Spectral gap of a quantum graph with ten vertices and 13 wires

The wires are AB, BD, CG, DG, EF of length 1; BC, BE, EI of length 2; AD, AH, CF, DF, GJ of length 3. The Hamiltonian is −d²/dx², with ψ continuous and outgoing slopes that add up to zero at each vertex, so λ₁ = 0. Bound the gap λ₂. Does deleting a wire raise it or lower it?

Bounds are rounded outwards (lower ones down, upper ones up). Percentages and ratios come from the printed bounds.

Cutting AH, EI or GJ disconnects the graph, so rearrangement compares it only with an interval of the same length 26 (Nicaise): λ₂ ≥ π²/676 ≥ 0.0146.

From above, take ψ linear on each wire, with A = 5, B = 1, C = −2, D = 0, E = −2, F = −2, G = −2, H = 12, I = −3, J = −5.

wire | ℓ | ∫ψ′² | ∫ψ | ∫ψ²
AB | 1 | 16 | 3 | 31/3
AD | 3 | 25/3 | 15/2 | 25
AH | 3 | 49/3 | 51/2 | 229
BC | 2 | 9/2 | −1 | 2
BD | 1 | 1 | 1/2 | 1/3
BE | 2 | 9/2 | −1 | 2
CF | 3 | 0 | −6 | 12
CG | 1 | 0 | −2 | 4
DF | 3 | 4/3 | −3 | 4
DG | 1 | 4 | −1 | 4/3
EF | 1 | 0 | −2 | 4
EI | 2 | 1/2 | −5 | 38/3
GJ | 3 | 3 | −21/2 | 39
all | 26 | 119/2 | 5 | 1037/3

With its mean removed, λ₂ ≤ (119/2)/(1037/3 − 5²/26) = 663/3841 ≤ 0.1727.

On all such functions, ∫ψ′² − 0.15∫ψ² has the diagonal (1.317, 2.7, 1.533, 2.267, 1.75, 1.317, 2.083, 0.1833, 0.4, 0.1833) and the off-diagonals −1.025 for ℓ = 1, −0.55 for ℓ = 2 and −0.4083 for ℓ = 3. Of its pivots 1.32, 1.90, 1.37, 1.08, 1.40, −0.233, 9.51, 0.120, 0.152, 0.081, one is negative, so these functions' gap exceeds 0.15. The rest of a general ψ vanishes at the vertices, adds its energy without a cross term, and costs at least π²/9. By Cauchy–Schwarz, 1/λ₂ ≤ 1/0.15 + 9/π², so λ₂ ≥ 0.1319. Dividing the wires into equal elements, the same two arguments give:

length | nodes | lower | upper | width/upper | time
1 | 23 | 0.1532 | 0.1557 | 1.6% | 2 ms
1/2 | 49 | 0.15356 | 0.15417 | 0.40% | 4 ms
1/4 | 101 | 0.15364 | 0.15380 | 0.10% | 9 ms
1/8 | 205 | 0.153667 | 0.153706 | 0.025% | 20 ms

On a wire of length ℓ, a solution of energy k² is fixed by its end values, which allows an exact count. The number of levels below k² is Σ⌊kℓ/π⌋ plus the number of negative Gaussian pivots of the vertex matrix with diagonal Σ cot kℓ and off-diagonals −1/sin kℓ.

Here every kℓ is below π, so only the pivots count.

k | pivots, A to J | count
0.39201 | 3.25, 4.74, 3.41, 2.42, 3.38, −1.41, 13.9, 0.196, 0.147, 8.2×10⁻⁵ | 1
0.39202 | 3.25, 4.74, 3.41, 2.42, 3.38, −1.41, 13.9, 0.196, 0.147, −0.00016 | 2

The count alone gives 0.1536718 ≤ λ₂ ≤ 0.1536797, and its lower bound is 11 times the first one.

Deleting a wire removes both a connection and some length. The same count is repeated for each wire that lies on a loop.

deleted | trial ψ at its vertices | new λ₂ ≥ | new λ₂ ≤ | change of midpoint
AD | 5, 0 | 0.13755 | 0.13756 | −10%
AB | 5, 1 | 0.073592 | 0.073593 | −52%
BC | 1, −2 | 0.13714 | 0.13715 | −11%
BE | 1, −2 | 0.11008 | 0.11009 | −28%
DF | 0, −2 | 0.14752 | 0.14753 | −4.0%
DG | 0, −2 | 0.099467 | 0.099468 | −35%
BD | 1, 0 | 0.14453 | 0.14454 | −5.9%
CF | −2, −2 | 0.15582 | 0.15583 | +1.4%
CG | −2, −2 | 0.13071 | 0.13072 | −15%
EF | −2, −2 | 0.12992 | 0.12993 | −15%

Among these, the largest rise is 1.4%, for CF, and the largest fall is 52%, for AB.